Barta's bound for the Heisenberg model on an 18-site fragment of the honeycomb lattice

For 18 spins 1/2, H = Σ Sᵢ·Sⱼ over 20 bonds: 1–2, 2–3, 2–4, 3–5, 4–7, 5–6, 5–8, 7–8, 7–9, 8–10, 9–11, 10–12, 11–12, 11–13, 12–14, 13–16, 14–15, 14–17, 16–17, 16–18. Bound the lowest energy E with total Sᶻ = 2, and the step from E to the lowest energy with Sᶻ = 3.

Bounds are rounded outwards (lower ones down, upper ones up) unless marked “about”. Errors and the step's range come from the printed bounds.

Rotating the sublattice {2,5,7,10,11,14,16} by π about z (Marshall) makes every exchange element −1/2, so E ≥ min Hψ/ψ for any ψ > 0 on the 31,824 configurations with 7 spins down. By Lieb–Mattis the ground state has spin (11 − 7)/2 = 2, so E is its energy. If a counts antiparallel bonds, ψ = 1 has Hψ/ψ = 5 − a. As a is at most 20 and averages 20×2×7×11/(18×17) = 1540/153, −15 ≤ E ≤ −5.065.

Take ψ = tᵃ with t = 1.39. Exchanging an antiparallel bond's spins adds −½t^(the change in a) to the diagonal energy. The worst configuration at each a:
a | configurations | down spins of the worst | Hψ/ψ
20 | 1 | {2,5,7,10,11,14,16} | −5 − ½(4t⁻² + 12t⁻³ + 4t⁻⁴) ≥ −8.806
18 | 4 | {2,6,7,10,11,14,16} | −4 − ½(t² + 2t⁻¹ + 4t⁻² + 9t⁻³ + 2t⁻⁴) ≥ −8.665
17 | 28 | {2,5,7,8,11,14,16} | −3.5 − ½(t³ + 1 + 3t⁻¹ + 5t⁻² + 7t⁻³) ≥ −9.020
16 | 102 | {2,5,8,10,11,14,16} | −3 − ½(t⁴ + 1 + 4t⁻¹ + 3t⁻² + 5t⁻³ + 2t⁻⁴) ≥ −8.781
15 | 364 | {1,5,7,8,11,14,16} | −2.5 − ½(t³ + t² + 2t + 1 + t⁻¹ + 4t⁻² + 5t⁻³) ≥ −9.025
14 | 1042 | {2,4,5,11,12,14,16} | −2 − ½(2t³ + t + 3 + 3t⁻¹ + 2t⁻² + 3t⁻³) ≥ −9.036
13 | 2308 | {2,4,5,10,11,12,16} | −1.5 − ½(t⁴ + t³ + 2t + 1 + 3t⁻¹ + 3t⁻² + 2t⁻³) ≥ −8.828
12 | 4020 | {1,5,7,8,13,14,16} | −1 − ½(2t³ + t² + 3t + 3 + t⁻¹ + t⁻² + t⁻³) ≥ −9.042
11 | 5484 | {2,4,6,10,11,12,16} | −0.5 − ½(t⁴ + 2t³ + t² + 2t + 1 + 2t⁻¹ + t⁻² + t⁻³) ≥ −9.073
10 | 5894 | {2,3,4,10,11,12,16} | −½(t⁴ + 3t³ + t² + t + 2t⁻¹ + t⁻² + t⁻³) ≥ −8.721
9 | 5250 | {1,7,8,10,13,15,16} | 0.5 − ½(t⁴ + 2t³ + 2t² + 3t + 1) ≥ −8.570
8 | 3814 | {2,4,6,10,11,12,13} | 1 − ½(t⁴ + 4t³ + t² + t + 1) ≥ −8.399
7 | 2218 | {2,3,4,10,11,12,13} | 1.5 − ½(t⁴ + 5t³ + t²) ≥ −8.047
6 | 896 | {3,5,8,10,11,12,13} | 2 − ½(2t⁴ + 3t³ + t²) ≥ −6.728
5 | 318 | {5,6,8,10,11,12,13} | 2.5 − ½(2t⁴ + 3t³) ≥ −5.262
4 | 67 | {4,7…12} | 3 − ½(2t⁴ + 2t³) ≥ −3.419
3 | 14 | {1,2,3,5,6,8,10} | 3.5 − ½(t⁴ + 2t³) ≥ −1.053
So E ≥ −9.073. Raising t worsens the row a = 11, and lowering it a = 17. Numerically, those values of a hold 2.2% and 20% of the true state's weight.

For comparison, H is the sum of the stars of 2 and 3 bonds around {2,5,7,10,11,14,16}, with the minima −(2 + 2)/4 and −(3 + 2)/4, so E ≥ −1 − 6×1.25 = −8.5.

The eigenvector certifies −7.90137 ≤ E ≤ −7.90136. Barta's and Rayleigh's bounds, each optimized, with parameters counted after symmetry and errors relative to that upper end:
  tᵃ (1 parameter): −9.029 (14%) and −7.261 (8.1%)
  a factor per bond and site (19 parameters, 0.3 s): −8.390 (6.2%) and −7.515 (4.9%)
  + pairs at distance 2 (35 parameters, 0.5 s): −8.295 (5.0%) and −7.724 (2.2%)
  + all pairs (80 parameters, 4 s): −8.154 (3.2%) and −7.828 (0.93%)
Rayleigh's best t is about 1.677, and at its unrounded value Barta's bound is about −15.7.

With 6 spins down, such functions give [−7.314, −7.006]. So by them alone the step lies between −7.314 + 7.828 = 0.514 and −7.006 + 8.154 = 1.148. That sector's eigenvector certifies [−7.04352, −7.04351], and the two eigenvectors narrow the difference to [0.85784, 0.85786].